Relaxation rate of a facilitated spin chain with additive rates

In equilibrium the sites of an infinite chain independently hold 0 or 1, with probabilities 1/3 and 2/3. Site i is redrawn at a rate equal to the number of the sets {i − 1, i + 2}, {i + 1, i + 2} and {i + 2, i + 3} that hold only 1's. Bound the generator's gap Δ.

All bounds are rounded outwards (lower ones down, upper ones up). The percentage width comes from the printed bounds.

Minus the generator is H = Σhᵢ, where hᵢ = g(1 − average over site i), and the rate g depends on the context, which is written with a dot for that site. A site with 111 on its right is always mobile, so that string can spread to free any site, and only constants are invariant.

On 2 free sites (in parentheses) between fixed ones, the nonzero blocks of H are
0(00,01)011 (and 7 more with this spectrum): [[2,−2], [−1,1]]/3, eigenvalues 0, 1
0(00,01,10,11)110: [[4,−2,−2,0], [−1,5,0,−4], [−1,0,5,−4], [0,−2,−2,4]]/3, eigenvalues 0, 4/3, 5/3, 3
0(00,01,10,11)111 (and 1 more with this spectrum): [[6,−4,−2,0], [−2,6,0,−4], [−1,0,7,−6], [0,−2,−3,5]]/3, characteristic polynomial x(9x³ − 72x² + 179x − 138), eigenvalues 0, 1.55, 2.51, 3.94
0(10,11)011 (and 3 more with this spectrum): [[4,−4], [−2,2]]/3, eigenvalues 0, 2
1(00,01,10,11)111: [[8,−4,−4,0], [−2,8,0,−6], [−2,0,8,−6], [0,−3,−3,6]]/3, characteristic polynomial x(3x − 8)(3x² − 22x + 36), eigenvalues 0, (11 − √13)/3, 8/3, (11 + √13)/3

On 3 free sites, the slowest blocks of H are
0(000,001,010,011,100,101,110,111)110: [[4,−2,−2,0,0,0,0,0], [−1,7,0,−4,0,−2,0,0], [−1,0,5,−4,0,0,0,0], [0,−2,−2,8,0,0,0,−4], [0,0,0,0,6,−2,−4,0], [0,−1,0,0,−1,8,0,−6], [0,0,0,0,−2,0,6,−4], [0,0,0,−2,0,−3,−2,7]]/3, eigenvalues 0, 0.672, 1.46, 1.74, 2.28, …
0(010,011,110,111)010 (and 1 more with this spectrum): [[2,−2,0,0], [−1,3,0,−2], [0,0,2,−2], [0,−1,−1,2]]/3, characteristic polynomial x(x − 1)(3x² − 6x + 2), eigenvalues 0, (3 − √3)/3, 1, (3 + √3)/3
0(010,011,110,111)011: [[4,−4,0,0], [−2,4,0,−2], [0,0,4,−4], [0,−1,−2,3]]/3, characteristic polynomial x(x − 2)(3x² − 9x + 4), eigenvalues 0, (9 − √33)/6, 2, (9 + √33)/6
1(010,011,110,111)010: [[2,−2,0,0], [−1,5,0,−4], [0,0,2,−2], [0,−2,−1,3]]/3, characteristic polynomial x(x − 1)(3x² − 9x + 4), eigenvalues 0, (9 − √33)/6, 1, (9 + √33)/6

Upper bounds. A test function Σₓe^(ikx)uₓ gives Δ ≤ f/S, its Dirichlet form over its variance, per site. Below, [w] is 1 where the string w occurs and 0 elsewhere. For u = [000000] at k = 0, f sums probability × rate × |change|² over one direction of each move that contributes: 00000(1→0)011 8/19683 × 1/3 × 4; 00000(1→0)110 8/19683 × 1/3 × 1; 00000(1→0)111 16/19683 × 2/3 × 1; 10000(1→0)011 16/19683 × 1/3 × 1. S is the Fourier sum of the covariances at all distances, and both come from unrounded values. The best few distinct bounds from each length of string, with k the best multiple of π/2 or π/3 for each u:
u | mean | covariance at distance 0, 1, … | k | S | f | Δ ≤
[0] | 1/3 | 2/9 | 0 | 2/9 | 8/27 | 4/3
[00] | 1/9 | 8/81, 2/81 | 0 | 4/27 | 112/729 | 28/27
[01] | 2/9 | 14/81, −4/81 | π | 22/81 | 296/729 | 148/99
[000] | 1/27 | 26/729, 8/729, 2/729 | 0 | 46/729 | 88/2187 | 44/69
[010] | 2/27 | 50/729, −4/729, 8/729 | π | 74/729 | 64/729 | 32/37
[0000] | 1/81 | 80/6561, 26/6561, 8/6561, 2/6561 | 0 | 152/6561 | 88/6561 | 11/19
[00000] | 1/243 | 242/59049, 80/59049, 26/59049, 8/59049, … | 0 | 158/19683 | 88/19683 | 44/79
[000000] | 1/729 | 0.00137, 0.000455, 80/531441, 26/531441, … | 0 | 1444/531441 | 88/59049 | 198/361
Optimizing u on 2, 3, 7, 9 sites (2, 4, 64, 256 parameters, 0.2 s) gives Δ ≤ 1.01, 0.544, 0.294, 0.255 at k = 0.

Lower bounds. Let εₘ be the least nonzero level of m consecutive terms with the worst fixed boundary. Terms more than 3 apart commute, so their products are ≥ 0, and ‖h‖ ≤ 3. Squaring the block and adding its translates, as Knabe did, then gives Δ ≥ (mεₘ − 3² × 3)/(m − 3), which no length below makes positive. More flexibly, a semidefinite program makes Σᵢⱼhᵢhⱼ/(m − |i − j|) − γΣhᵢ/m + Y⊗1 − 1⊗Y ≥ 0 on the block, where Y acts on the excited states of m − 1 terms, within each class of strings that they connect. Over all translates Y cancels and only distant products are missing, so H² ≥ γH and Δ ≥ γ.
m | largest matrix | εₘ ≥ | that boundary | unknowns in Y | γ | seconds
4 | 16 | 0.4226 | 0…100 | 179 | fails (≈ −0.40) | 0.05
5 | 32 | 0.2661 | 0…011 | 782 | 0.0208 | 0.5
6 | 64 | 0.2832 | 0…011 | 3316 | 0.0934 | 9
7 | 128 | 0.2492 | 0…011 | – | not run | 0.09
8 | 256 | 0.2434 | 0…011 | – | not run | 0.2

What mattered at m = 5. Each version of that inequality is limited by a worst block state (uncertified), whose products at distance 0, 1, … add up to about the best γ, in units of its energy. With Y = 0 it has 25, 24, 17, 21, 13% of its energy on successive terms, whereas Y forces equal shares.
version | % of its energy in the leading contexts | products by distance | γ
Y = 0 | 0·111: 32, 0·011: 32, 1·111: 26, 1·011: 6, the rest: 4 | 1.901, 0.256, −1.668, −1.274, 0.023 | none
no products beyond distance 3 | 1·111: 39, 0·111: 17, 1·110: 14, 1·011: 14, the rest: 16 | 2.235, −0.017, −2.502, −0.090 | none
full | 1·111: 25, 0·111: 23, 0·011: 18, 1·011: 12, the rest: 22 | 1.9577, −0.0051, −1.7446, −0.2699, 0.0828 | 0.0208

So 0.0934 ≤ Δ ≤ 0.255, a width of 63% of the upper bound.